Choosing moments to bound the energy of benzocyclooctatetraene in the Pariser–Parr–Pople model

The molecule is C₁₂H₁₀, with the SMILES C1=CC=Cc2ccccc2C=C1. Its 12 carbons, numbered in that order, have one π orbital each, and the 13 bonds are 1–2–…–12, 1–12 and 5–10. The Hamiltonian is H = −t Σ hᵢⱼ + U Σ nᵢ↑nᵢ↓ + Σ Vᵢⱼ(nᵢ − 1)(nⱼ − 1), where hᵢⱼ = Σσ (c†ᵢσ cⱼσ + h.c.) hops along a bond. Here t = 2.4 eV and U = 8 eV. The geometry is idealized as flat, with bonds of 1.4 Å and regular rings. The last sum has each pair of atoms once. At r Å apart, Vᵢⱼ is the screened form U/(2√(1 + 0.6117r²)) rounded to 0.01 eV, which at the shortest distances gives 2.70 eV at 1.40 Å, 2.00 eV at 2.22 Å and 1.87 eV at 2.42 Å.

E₀ is the lowest energy of this finite lattice model with 12 π electrons. Which of 10 families of constraints raise a lower bound on it most cheaply?

Bounds are rounded outwards (lower ones down, upper ones up), and in the table of candidates, shares between 1.5% and 2% are rounded down. Unless stated otherwise, gaps and percentages come from the printed numbers.

The Hückel levels are ±5.479, ±4.205, ±3.633, ±3.003, ±2.199 and ±0.346 eV, so 12 free electrons close a shell below a gap of 0.692 eV, at a total of −37.73 eV. With the interaction, the best determinant found, which breaks spin symmetry with |n↑ − n↓| up to 0.55, gives E₀ ≤ −22.140 eV, and a Lanczos vector of spin 0 over 853,776 determinants gives E₀ ≤ −24.238 eV. Their difference, 2.098 eV, serves as the correlation energy.

A ground state makes the matrix ⟨A†B⟩ positive semidefinite for A, B in any list of operators, and has ⟨A†(Σnᵢ − 12)⟩ = 0, so the least ⟨H⟩ under these conditions is a lower bound. The first list has 1, cᵢσ, nᵢ, nᵢ↑nᵢ↓, cᵢ↑cᵢ↓, the spins Sᵢ and their adjoints. Averaging over spin rotations, particle–hole conjugation and the symmetry (1↔2, 3↔12, 4↔11, 5↔10, 6↔9, 7↔8) leaves 171 unknown moments, and the bound is −37.732 eV, which up to rounding is no better than dropping the interaction. No state has the optimal moments found. They make atom 3 empty, single and double with probabilities p₀ = 0.000, p₁ = 1.000 and p₂ = 0.000, for which Cauchy–Schwarz limits √(⟨h₂₃⟩² + ⟨h₃₄⟩²) to √(8p₁)(√p₀ + √p₂) = 0.00, yet they have √(0.883² + 1.649²) = 1.87.

At atom 5 the equations of motion are
  [c₅↑, H] = −2.4c₄↑ − 2.4c₆↑ − 2.4c₁₀↑ + 8n₅↓c₅↑ + φc₅↑,
  [n₅↓c₅↑, H] = 8n₅↓c₅↑ + φn₅↓c₅↑ − 2.4(n₅↓c₄↑ − S⁻₅c₄↓ + c†₄↓c₅↑c₅↓) − 2.4(n₅↓c₆↑ − S⁻₅c₆↓ + c†₆↓c₅↑c₅↓) − 2.4(n₅↓c₁₀↑ − S⁻₅c₁₀↓ + c†₁₀↓c₅↑c₅↓),
where φ = 2.7(n₄ − 1) + 2.7(n₆ − 1) + 2.7(n₁₀ − 1) + 1.87(n₇ − 1) + … is the potential of the other atoms.
They suggest some of these 10 candidates, each taken together with adjoints, spin-rotated images and i ↔ j:
- Hubbard operators: nᵢ↓cᵢ↑ on the 12 atoms
- spin-flip hops: c†ᵢ↑cⱼ↓ on the 13 bonds
- singlet pairs: cᵢ↑cⱼ↓ − cᵢ↓cⱼ↑ on the 13 bonds
- spin-dressed electrons: Sᶻᵢcⱼ↑ + S⁻ᵢcⱼ↓ on the 13 bonds
- charge-dressed electrons: nᵢcⱼ↑ on the 13 bonds
- exchange operators: Sᵢ·Sⱼ on the 13 bonds
- spin-dressed Hubbard operators: Sᶻᵢ(nⱼ↓ − ½)cⱼ↑ + S⁻ᵢ(nⱼ↑ − ½)cⱼ↓ on the 13 bonds
- distant charge dressings: nᵢcₖ↑ on the 16 pairs i, k two bonds apart
- three-site operators: the spin-½ parts of c†cc, one factor per atom, on the 16 connected triples
- two-site density matrices: ρ ⪰ 0 on the 13 bonds

Each round tries every candidate left. The table gives the share of the remaining gap that it closes, and in brackets the moments that it adds. Of those that close at least 2% and a third of the round's largest share, the best per added moment is kept. A row ends when its family is kept, and too large means over 3500 moments. We stop after six rounds. Figures for sets whose bounds aren't printed use unrounded values.

candidate | round 1 | round 2 | round 3 | round 4 | round 5 | round 6
Hubbard operators | 76% (51) | 68% (43)
spin-flip hops | 1.9% (86) | 14% (86) | 0% (86) | 1.5% (86) | 4% (78) | 4% (78)
singlet pairs | 41% (43) | 20% (43) | 0% (43) | 0% (43) | 0% (35) | 0% (35)
spin-dressed electrons | 0% (148) | 29% (140) | 39% (205)
charge-dressed electrons | 47% (148) | 28% (140) | 37% (205) | 33% (329)
exchange operators | 0% (108) | 0% (108) | 0% (108) | 0% (108) | 0% (108) | 0% (108)
spin-dressed Hubbard operators | 0% (164) | 7% (156) | 20% (205) | 18% (321) | 9% (445) | 13% (581)
distant charge dressings | 0% (201) | 5% (201) | 20% (281) | 10% (453) | 33% (560)
three-site operators | 0% (1133) | 9% (1133) | 15% (1341) | 18% (1829) | 37% (2223) | too large
two-site density matrices | 27% (8)

round | added | moments | largest block | seconds for the kept set | E₀ ≥ | gap/correlation energy
1 | two-site density matrices | 179 | 7 | 0.06 | −34.140 | 472%
2 | Hubbard operators | 222 | 12 | 0.07 | −27.437 | 152%
3 | spin-dressed electrons | 427 | 25 | 0.1 | −26.190 | 93%
4 | charge-dressed electrons | 756 | 38 | 0.3 | −25.551 | 63%
5 | distant charge dressings | 1316 | 54 | 0.9 | −25.123 | 42%
6 | spin-dressed Hubbard operators | 1897 | 67 | 2.0 | −25.012 | 37%

The spin-dressed electrons work together with the two-site density matrices: they raise the bound by under 0.001 eV in round 1, but by 2.898 eV in round 2. Once the Hubbard operators are in, the gain from singlet pairs falls from 2.021 eV to under 0.001 eV. Leaving one family out of the final set multiplies its gap by 1.02 (two-site density matrices), 3.1 (Hubbard operators), 1.67 (spin-dressed electrons), 1.91 (charge-dressed electrons), 1.55 (distant charge dressings) and 1.14 (spin-dressed Hubbard operators).

Here are some uncertified moments of the optima found, beside the symmetry-averaged trial state's. Spin correlations are left out where the energy needn't fix them yet.

moment | round 1 | round 2 | round 6 | trial state
⟨n₁↑n₁↓⟩ | 0.053 | 0.135 | 0.145 | 0.150
⟨n₃↑n₃↓⟩ | 0.053 | 0.136 | 0.148 | 0.152
⟨n₄↑n₄↓⟩ | 0.053 | 0.129 | 0.142 | 0.145
⟨n₅↑n₅↓⟩ | 0.049 | 0.163 | 0.172 | 0.180
⟨n₆↑n₆↓⟩ | 0.058 | 0.147 | 0.157 | 0.169
⟨h₁₂⟩ | 1.233 | 1.234 | 1.252 | 1.372
⟨h₁,₁₂⟩ | 1.233 | 1.092 | 1.018 | 0.869
⟨h₃₄⟩ | 1.233 | 1.254 | 1.284 | 1.416
⟨h₄₅⟩ | 1.084 | 0.980 | 0.907 | 0.737
⟨h₅₆⟩ | 1.174 | 1.127 | 1.133 | 1.185
⟨S₁·S₂⟩ | – | – | −0.344 | −0.368
⟨S₁·S₁₂⟩ | – | – | −0.249 | −0.164
⟨S₃·S₄⟩ | – | – | −0.353 | −0.387
⟨S₄·S₅⟩ | – | – | −0.193 | −0.113

The mean occupations per one-electron orbital, each rounded on its own, are:

level | round 1 | round 2 | round 6 | trial state
−5.479 | 1.998 | 1.980 | 1.957 | 1.956
−4.205 | 1.999 | 1.962 | 1.938 | 1.933
−3.633 | 1.997 | 1.953 | 1.933 | 1.918
−3.003 | 1.996 | 1.932 | 1.925 | 1.911
−2.199 | 1.988 | 1.880 | 1.880 | 1.881
−0.346 | 1.385 | 1.287 | 1.371 | 1.598
0.346 | 0.615 | 0.713 | 0.630 | 0.402
2.199 | 0.012 | 0.120 | 0.120 | 0.119
3.003 | 0.004 | 0.068 | 0.075 | 0.090
3.633 | 0.003 | 0.047 | 0.067 | 0.082
4.205 | 0.001 | 0.038 | 0.062 | 0.067
5.479 | 0.002 | 0.020 | 0.043 | 0.044

With the multipliers checked in interval arithmetic, the families kept give −25.012 ≤ E₀ ≤ −24.238 eV. For the plain Hubbard model on the same graph, in units of t, here is the bracket with the first list and Hubbard operators, and the share of it that one more family closes.

model | Hubbard, U = 1t | Hubbard, U = 2t | Hubbard, U = 4t
E₀ ≤ | −12.955 | −10.657 | −7.364
E₀ ≥ | −13.231 | −11.331 | −8.586
spin-flip hops | 0% | 0% | 0%
singlet pairs | 0% | 0% | 0%
spin-dressed electrons | 55% | 56% | 53%
charge-dressed electrons | 10% | 13% | 17%
exchange operators | 0% | 0% | 0%
spin-dressed Hubbard operators | 10% | 16% | 26%
distant charge dressings | 18% | 10% | 4%
three-site operators | 8% | 11% | 14%
two-site density matrices | 0% | 0% | 0%